Is there a gap in a qutrit chain with the moves 00 ↔ 21 and 01 ↔ 10?

Each site of an infinite chain has the states |0⟩, |1⟩, |2⟩, and H = Σhᵢ, where hᵢ acts on 2 consecutive sites as P₁ + P₂ + (1/2)P₃, with orthogonal projectors on
P₁: 3|00⟩ + 2|21⟩
P₂: |01⟩ − |10⟩
P₃: the span of |11⟩, |12⟩
Bound Δ, the infimum of the positive spectrum over all finite defects and domain walls between zero-energy states.

All bounds are rounded outwards (lower ones down, upper ones up). The percentage width comes from the printed bounds, as does the percentage after “at least”, which is rounded down.

The moves conserve the count N(1) − N(2). Up to period 3, the repeating patterns on which no term acts are 2, 02 and 022.

Upper bounds. H maps a finite defect in such patterns only to other shapes and positions of it, and any positive level among these is at least Δ. A search of hundreds of defects for low levels gave these examples:
- …222 1200 222…, …222 1221 222…, …222 00200 222… and …222 00221 222… form a closed class, which stays in place. On it 26H = [[39,12,12,0], [12,42,0,12], [12,0,36,12], [0,12,12,39]]. Here the lowest level is (39 − 3√65)/26 ≤ 0.5698.
- …222 1 222… and …222 00 222… form a closed class, which stays in place. On it 26H = [[21,12], [12,18]]. Here the lowest level is (39 − 3√65)/52 ≤ 0.2849.
- …222 01 222…, …222 10 222…, …222 000 222… and …222 021 222… form a closed class, which stays in place. On it 26H = [[26,−13,0,0], [−13,21,12,0], [0,12,36,12], [0,0,12,21]]. Here the lowest level is at most 0.220833, a root of 1352x⁴ − 5408x³ + 7048x² − 3345x + 450.

On 3 sites, h₁+h₂ splits the strings on which it acts into connected classes:
000 021 201 210: [[36,12,0,12], [12,8,0,0], [0,0,13,−13], [12,0,−13,21]]/26, characteristic polynomial x(x − 1)(169x² − 338x + 62), eigenvalues 0, (13 − √107)/13, 1, (13 + √107)/13
001 010 100 121 211: [[31,−13,0,0,12], [−13,26,−13,0,0], [0,−13,31,12,0], [0,0,12,21,0], [12,0,0,0,21]]/26, characteristic polynomial (2x − 1)(2x − 3)(52x³ − 156x² + 117x − 18), eigenvalues 0.207, 1/2, 0.869, 3/2, …
002 212: [[18,12], [12,21]]/26, characteristic polynomial 26x² − 39x + 9, eigenvalues (39 − 3√65)/52, (39 + 3√65)/52
011 101 110: [[2,−1,0], [−1,2,−1], [0,−1,2]]/2, characteristic polynomial (x − 1)(2x² − 4x + 1), eigenvalues (2 − √2)/2, 1, (2 + √2)/2
012 102: [[2,−1], [−1,1]]/2, characteristic polynomial 4x² − 6x + 1, eigenvalues (3 − √5)/4, (3 + √5)/4
111 (and 1 more with this spectrum): 1
120 (and 1 more with this spectrum): 1/2
200 221: [[9,6], [6,4]]/13, eigenvalues 0, 1

A short certificate, checked exactly, is M = 0.65{h₁,h₂} + 0.3{h₂,h₃} + 0.05{h₃,h₄} + 0.65{h₁,h₃} + 0.35{h₂,h₄} + {h₁,h₄} + ΣᵢΣ_P aᵢ(P) g(P) Pᵢ ≥ 0, where h = Σg(P) P:
projector | g | a₁, a₂, a₃, a₄ | g − Σa
P₁ | 1 | 0.33, 0.33, 0.15, 0.04 | 0.15
P₂ | 1 | 0.55, 0.15, 0.1, 0.05 | 0.15
P₃ | 1/2 | 0.01, 0.2, 0.1, 0.04 | 0.15
The anticommutators have total weight 1 at each distance up to 3, as in H², and farther terms commute and have products ≥ 0. So the translates of M add up to at most H² − 0.15H, and Δ ≥ 0.15.

Lower bounds. Let εₘ be the least nonzero level of m consecutive terms with open ends. Terms more than 1 apart commute, so their products are ≥ 0, and ‖h‖ ≤ 1. Squaring the block and adding its translates, as Knabe did, then gives Δ ≥ (mεₘ − 1)/(m − 1), which no length below makes positive. More flexibly, a semidefinite program makes Σᵢⱼhᵢhⱼ/(m − |i − j|) − γΣhᵢ/m + Y⊗1 − 1⊗Y ≥ 0 on the block, where Y acts on the excited states of m − 1 terms, within each class of strings that they connect. Over all translates Y cancels and only distant products are missing, so H² ≥ γH and Δ ≥ γ.
m | largest matrix | εₘ ≥ | in the class of | unknowns in Y | γ | seconds
2 | 5 | 0.1909 | 012 | 4 | fails (≈ −0.51) | 0.03
3 | 12 | 0.0654 | 0000 | 38 | 0.129 | 0.1
4 | 30 | 0.0654 | 20000 | 242 | 0.220832 | 0.3
5 | 76 | 0.0654 | 020000 | – | not run | 0.09
6 | 196 | 0.0654 | 0220000 | – | not run | 0.2

What mattered at m = 4. Each version of that inequality is limited by a worst block state (uncertified), whose products at distance 0, 1, … add up to about the best γ, in units of its energy. With Y = 0 it has ≈0, 20, 55, 25% of its energy on successive terms, whereas Y forces equal shares.
version | % of its energy in the leading parts of h | products by distance | γ
Y = 0 | P₁: 74, P₃: 16, P₂: 10 | 0.920, −1.174, 0.062, ≈0 | none
no products beyond distance 1 | P₃: 49, P₁: 34, P₂: 17 | 0.7543, −0.7030 | 0.0513
full | P₃: 72, P₂: 15, P₁: 13 | 0.642, −0.421, ≈0, ≈0 | 0.220832

So 0.220832 ≤ Δ ≤ 0.220833, a width of under 0.001% of the upper bound. The level ε₆ ≤ 0.0655, with ≈0, ≈0, ≈0, 19, 57, 24% of its energy on successive terms (averaged over its degenerate states), lies at least 70% below Δ: the ends put it inside the bulk gap.